Kerr modes with frequency doubling on an infinite decorated chain of three sites per cell

The a are boson annihilation operators, with no limit on the numbers n = a†a. H is the sum of h over all shifts of the site numbers by multiples of 3. Enclose the ground-state energy per cell, e₀, for
  (a) h = −4a₁†a₁ + 6a₂†a₂ − 4a₃†a₃ + 2a₁†²a₁² + 3a₂†²a₂² + 3a₃†²a₃² − (3a₁ + 3a₂ + 4a₃†²a₁ + a₄†²a₁ + 4a₃†²a₂ + a₄†²a₃ + h.c.)
  (b) h = −2a₁†a₁ − 4a₂†a₂ + 6a₃†a₃ + 3a₁†²a₁² + a₂†²a₂² + a₃†²a₃² − (8a₁ + 8a₂ + 12a₃ + 2a₃†²a₁ + 4a₄†²a₁ + 2a₃†²a₂ + 2a₄†²a₃ + h.c.)
  (c) h = −2a₁†a₁ − 8a₂†a₂ − 2a₃†a₃ + 2a₁†²a₁² + a₂†²a₂² + 2a₃†²a₃² − (12a₁ + 12a₂ + 3a₃ + 2a₃†²a₁ + 2a₄†²a₁ + 2a₃†²a₂ + 4a₄†²a₃ + h.c.)
  (d) h = −2a₁†a₁ − 2a₂†a₂ + a₁†²a₁² + 3a₂†²a₂² + 3a₃†²a₃² − (8a₁ + 6a₂ + 8a₃ + a₃†²a₁ + a₄†²a₁ + 4a₃†²a₂ + 2a₄†²a₃ + h.c.)

Bounds are rounded outwards (lower ones down, upper ones up). Percentages come from the rounded numbers as printed.

(a) With |A|² = A†A, put each term that changes the n's into a square:
  (4/3)|3a₁ − a₃²|² = 12a₁†a₁ + (4/3)a₃†²a₃² − (4a₃†²a₁ + h.c.)
  (1/3)|3a₁ − a₄²|² = 3a₁†a₁ + (1/3)a₄†²a₄² − (a₄†²a₁ + h.c.)
  |4a₂ − a₃²|² = 16a₂†a₂ + a₃†²a₃² − (4a₃†²a₂ + h.c.)
  (1/3)|3a₃ − a₄²|² = 3a₃†a₃ + (1/3)a₄†²a₄² − (a₄†²a₃ + h.c.)
  |−3 + a₁|² = 9 + a₁†a₁ − (3a₁ + h.c.)
  (1/2)|−3 + 2a₂|² = 9/2 + 2a₂†a₂ − (3a₂ + h.c.)
Since a†²a² = n(n − 1), what is left, up to shifts, is −27/2 and a function of each whole number n:
  (4/3)n₁(n₁ − 1) − 20n₁ ≥ −256/3, at n₁ = 8
  3n₂(n₂ − 1) − 12n₂ ≥ −18, at n₂ = 2
  (2/3)n₃(n₃ − 1) − 7n₃ ≥ −22, at n₃ = 6
The squares are nonnegative, so adding all this gives e₀ ≥ −833/6 ≥ −138.8334.

For an upper bound, take coherent states with α = (2.5, 1.5, 2.5) in every cell, which replace each a and a† by its α. Then ⟨h⟩ = −4·6.25 + 6·2.25 − 4·6.25 + 2·39.0625 + 3·5.0625 + 3·39.0625 − 6·2.5 − 6·1.5 − 8·15.625 − 2·15.625 − 8·9.375 − 2·15.625 = −112.5.

Hence −138.8334 ≤ e₀ ≤ −112.5, a gap of 23% of the trial energy's depth below the vacuum (at 0).

(b) Take
  (1/2)|4a₁ − a₃²|² = 8a₁†a₁ + (1/2)a₃†²a₃² − (2a₃†²a₁ + h.c.)
  (4/3)|3a₁ − a₄²|² = 12a₁†a₁ + (4/3)a₄†²a₄² − (4a₄†²a₁ + h.c.)
  (1/3)|6a₂ − a₃²|² = 12a₂†a₂ + (1/3)a₃†²a₃² − (2a₃†²a₂ + h.c.)
  (2/3)|3a₃ − a₄²|² = 6a₃†a₃ + (2/3)a₄†²a₄² − (2a₄†²a₃ + h.c.)
  2|−4 + a₁|² = 32 + 2a₁†a₁ − (8a₁ + h.c.)
  (8/3)|−3 + a₂|² = 24 + (8/3)a₂†a₂ − (8a₂ + h.c.)
  4|−3 + a₃|² = 36 + 4a₃†a₃ − (12a₃ + h.c.)
What is left, up to shifts, is −92 and
  n₁(n₁ − 1) − 24n₁ ≥ −156, at n₁ = 12
  n₂(n₂ − 1) − (56/3)n₂ ≥ −290/3, at n₂ = 10
  (1/6)n₃(n₃ − 1) − 4n₃ ≥ −26, at n₃ = 12
So e₀ ≥ −1112/3 ≥ −370.6667.

For an upper bound, take coherent states with α = (3.5, 3, 4) in every cell. Then ⟨h⟩ = −2·12.25 − 4·9 + 6·16 + 3·150.0625 + 81 + 256 − 16·3.5 − 16·3 − 24·4 − 4·56 − 8·42.875 − 4·48 − 4·49 = −332.3125.

Hence −370.6667 ≤ e₀ ≤ −332.3125, a gap of 12% of the trial energy's depth below the vacuum (at 0).

(c) Take
  (2/3)|3a₁ − a₃²|² = 6a₁†a₁ + (2/3)a₃†²a₃² − (2a₃†²a₁ + h.c.)
  (1/2)|4a₁ − a₄²|² = 8a₁†a₁ + (1/2)a₄†²a₄² − (2a₄†²a₁ + h.c.)
  (1/2)|4a₂ − a₃²|² = 8a₂†a₂ + (1/2)a₃†²a₃² − (2a₃†²a₂ + h.c.)
  |4a₃ − a₄²|² = 16a₃†a₃ + a₄†²a₄² − (4a₄†²a₃ + h.c.)
  3|−4 + a₁|² = 48 + 3a₁†a₁ − (12a₁ + h.c.)
  4|−3 + a₂|² = 36 + 4a₂†a₂ − (12a₂ + h.c.)
  |−3 + a₃|² = 9 + a₃†a₃ − (3a₃ + h.c.)
What is left, up to shifts, is −93 and
  (1/2)n₁(n₁ − 1) − 19n₁ ≥ −190, at n₁ = 19
  n₂(n₂ − 1) − 20n₂ ≥ −110, at n₂ = 10
  (5/6)n₃(n₃ − 1) − 19n₃ ≥ −118, at n₃ = 12
So e₀ ≥ −511.

For an upper bound, take coherent states with α = (4, 3, 3.5) in every cell. Then ⟨h⟩ = −2·16 − 8·9 − 2·12.25 + 2·256 + 81 + 2·150.0625 − 24·4 − 24·3 − 6·3.5 − 4·49 − 4·64 − 4·36.75 − 8·56 = −471.375.

Hence −511 ≤ e₀ ≤ −471.375, a gap of 8.4% of the trial energy's depth below the vacuum (at 0).

(d) Take
  (1/2)|2a₁ − a₃²|² = 2a₁†a₁ + (1/2)a₃†²a₃² − (a₃†²a₁ + h.c.)
  (1/4)|4a₁ − a₄²|² = 4a₁†a₁ + (1/4)a₄†²a₄² − (a₄†²a₁ + h.c.)
  (4/3)|3a₂ − a₃²|² = 12a₂†a₂ + (4/3)a₃†²a₃² − (4a₃†²a₂ + h.c.)
  (1/3)|6a₃ − a₄²|² = 12a₃†a₃ + (1/3)a₄†²a₄² − (2a₄†²a₃ + h.c.)
  2|−4 + a₁|² = 32 + 2a₁†a₁ − (8a₁ + h.c.)
  3|−2 + a₂|² = 12 + 3a₂†a₂ − (6a₂ + h.c.)
  (8/3)|−3 + a₃|² = 24 + (8/3)a₃†a₃ − (8a₃ + h.c.)
What is left, up to shifts, is −68 and
  (5/12)n₁(n₁ − 1) − 10n₁ ≥ −65, at n₁ = 12
  3n₂(n₂ − 1) − 17n₂ ≥ −33, at n₂ = 3
  (7/6)n₃(n₃ − 1) − (44/3)n₃ ≥ −161/3, at n₃ = 7
So e₀ ≥ −659/3 ≥ −219.6667.

For an upper bound, take coherent states with α = (3.6, 1.8, 2.4) in every cell. Then ⟨h⟩ = −2·12.96 − 2·3.24 + 167.9616 + 3·10.4976 + 3·33.1776 − 16·3.6 − 12·1.8 − 16·2.4 − 2·20.736 − 2·46.656 − 8·10.368 − 4·31.104 = −193.1568.

Hence −219.6667 ≤ e₀ ≤ −193.1568, a gap of 14% of the trial energy's depth below the vacuum (at 0).